A parabolic quantum dot with Rashba coupling in a magnetic field

An electron in the continuum plane has H = ½π² + ½r² + 0.25(σ_xπ_y − σ_yπ_x) + σ_z, with π = p + 0.75(−y, x) for a field B = 1.5, Pauli matrices σ and ħ = m = e = 1. Enclose E, the lowest level with J = L_z + σ_z/2 = −5/2.

Bounds, including intermediate ones, are rounded outwards (lower ones down, upper ones up). Relative gaps and percentages come from the printed numbers.

The Fock–Darwin frequencies are Ω = √(1 + 0.5625) = 1.25 and Ω ± B/2 = 2 and 0.5. With n₊ and n₋ circular quanta, L_z = n₊ − n₋ and the energy is 1.25 + 2n₊ + ½n₋ + σ_z. The coupling raises n₊ while turning ↑ to ↓, with the squared element (0.25·2)²(n₊ + 1)/1.25 = 0.2(n₊ + 1), and raises n₋ while turning ↓ to ↑, with 0.0125(n₋ + 1). The sector is a chain with energies aᵢ and bonds bᵢ from i to i + 1:
i | n₊, n₋, spin | aᵢ | bᵢ²
0 | 0, 2, ↓ | 1.25 | 0.0375
1 | 0, 3, ↑ | 3.75 | 0.2
2 | 1, 3, ↓ | 3.75 | 0.05
3 | 1, 4, ↑ | 6.25 | 0.4
4 | 2, 4, ↓ | 6.25 | 0.0625
5 | 2, 5, ↑ | 8.75 | 0.6

Read as a gauge field, the coupling costs 0.0625, and the diamagnetic inequality gives H ≥ 1 − 0.0625 − 1 = −0.0625. Completing a square on each mode instead leaves 1.25 + 1 − 0.1 for ↑ and 1.25 − 1 − 0.025 for ↓, so H ≥ 0.225.

Cutting the chain gives upper bounds. For lower bounds, Cauchy–Schwarz trades each bond b of the tail for shifts −w and −b²/w of its two sites. If the tail then stays above ε, there are at most as many levels below ε as negative pivots dᵢ = aᵢ − ε − bᵢ²/dᵢ₊₁.

Keep 3 sites, with w alternating between 0.011 and 0.08 from b₂ on. Site 3 becomes 6.25 − 0.08 − 0.05/0.011 ≥ 1.6245454, and site 4 becomes 6.25 − 0.011 − 0.4/0.08 ≥ 1.2390000. Every two sites these rise by 1.4 and 0. At ε = 1.2346029:
  d₂ = 2.5153971 − 0.011 ≈ 2.504397
  d₁ = 2.5153971 − 0.2/2.504397 ≈ 2.43553756
  d₀ = 0.0153971 − 0.0375/2.43553756 ≈ 0.000000088
With no negative pivots, E ≥ 1.2346029. The plain cut at ε = 1.2346052 has
  d₂ = 2.5153948
  d₁ = 2.5153948 − 0.2/2.515395 ≈ 2.4358844
  d₀ = 0.0153948 − 0.0375/2.4358844 ≈ −0.000000019
With one negative pivot, E ≤ 1.2346052.

Keep 4 sites, with w alternating between 0.08 and 0.0085 from b₃ on. Site 4 becomes 6.25 − 0.0085 − 0.4/0.08 ≥ 1.241500000, and site 5 becomes 8.75 − 0.08 − 0.0625/0.0085 ≥ 1.317058823. Every two sites these rise by 0 and 1.0. At ε = 1.234603161:
  d₃ = 5.015396839 − 0.08 ≈ 4.935397
  d₂ = 2.515396839 − 0.05/4.935397 ≈ 2.50526594
  d₁ = 2.515396839 − 0.2/2.50526594 ≈ 2.435564995
  d₀ = 0.015396839 − 0.0375/2.435564995 ≈ 0.00000000086
With no negative pivots, E ≥ 1.234603161. The plain cut at ε = 1.234603195 has
  d₃ = 5.015396805
  d₂ = 2.515396805 − 0.05/5.0154 ≈ 2.5054275
  d₁ = 2.515396805 − 0.2/2.5054275 ≈ 2.435570109
  d₀ = 0.015396805 − 0.0375/2.435570109 ≈ −0.00000000081
With one negative pivot, E ≤ 1.234603195.

In exact arithmetic, with gaps relative to the oscillator energy 1.25:
sites | first w | lower | upper | relative gap | seconds
1 | 0.016 | 1.233 | 1.251 | 0.014 | 0.03
2 | 0.08 | 1.23460 | 1.23509 | 3.9e-4 | 0.04
3 | 0.011 | 1.2346029 | 1.2346052 | 1.8e-6 | 0.04
4 | 0.08 | 1.234603161 | 1.234603195 | 2.7e-8 | 0.04

The eigenstate's weights on sites 0 to 3 are about 0.9934, 0.0063, 2.0e-4 and 4.1e-7 (uncertified). They give ⟨σ_z⟩ ≈ −0.987. Second-order perturbation theory from site 0 gives 1.25 − 0.0375/2.5 ≈ 1.235000, which is above the best upper bound by 0.032% of 1.25.

The lowest level at six values of J:
J | without the coupling | lower | upper
3/2 | 4.25 | 3.61541 | 3.61542
1/2 | 2.25 | 1.80055 | 1.80056
−1/2 | 0.25 | 0.24484 | 0.24485
−3/2 | 0.75 | 0.73971 | 0.73972
−5/2 | 1.25 | 1.23460 | 1.23461
−7/2 | 1.75 | 1.72951 | 1.72952
Of these, J = −1/2 is the lowest. Any other J has n₊ ≥ 2 or n₋ ≥ 4, so its quanta carry at least 2. Completing squares with a share 0.1 of that energy absorbs the coupling, and leaves at least 1.25 + 0.9·2 + min(1 − 0.1/0.1, −1 − 0.025/0.1) ≥ 1.800, so J = −1/2 is the ground state.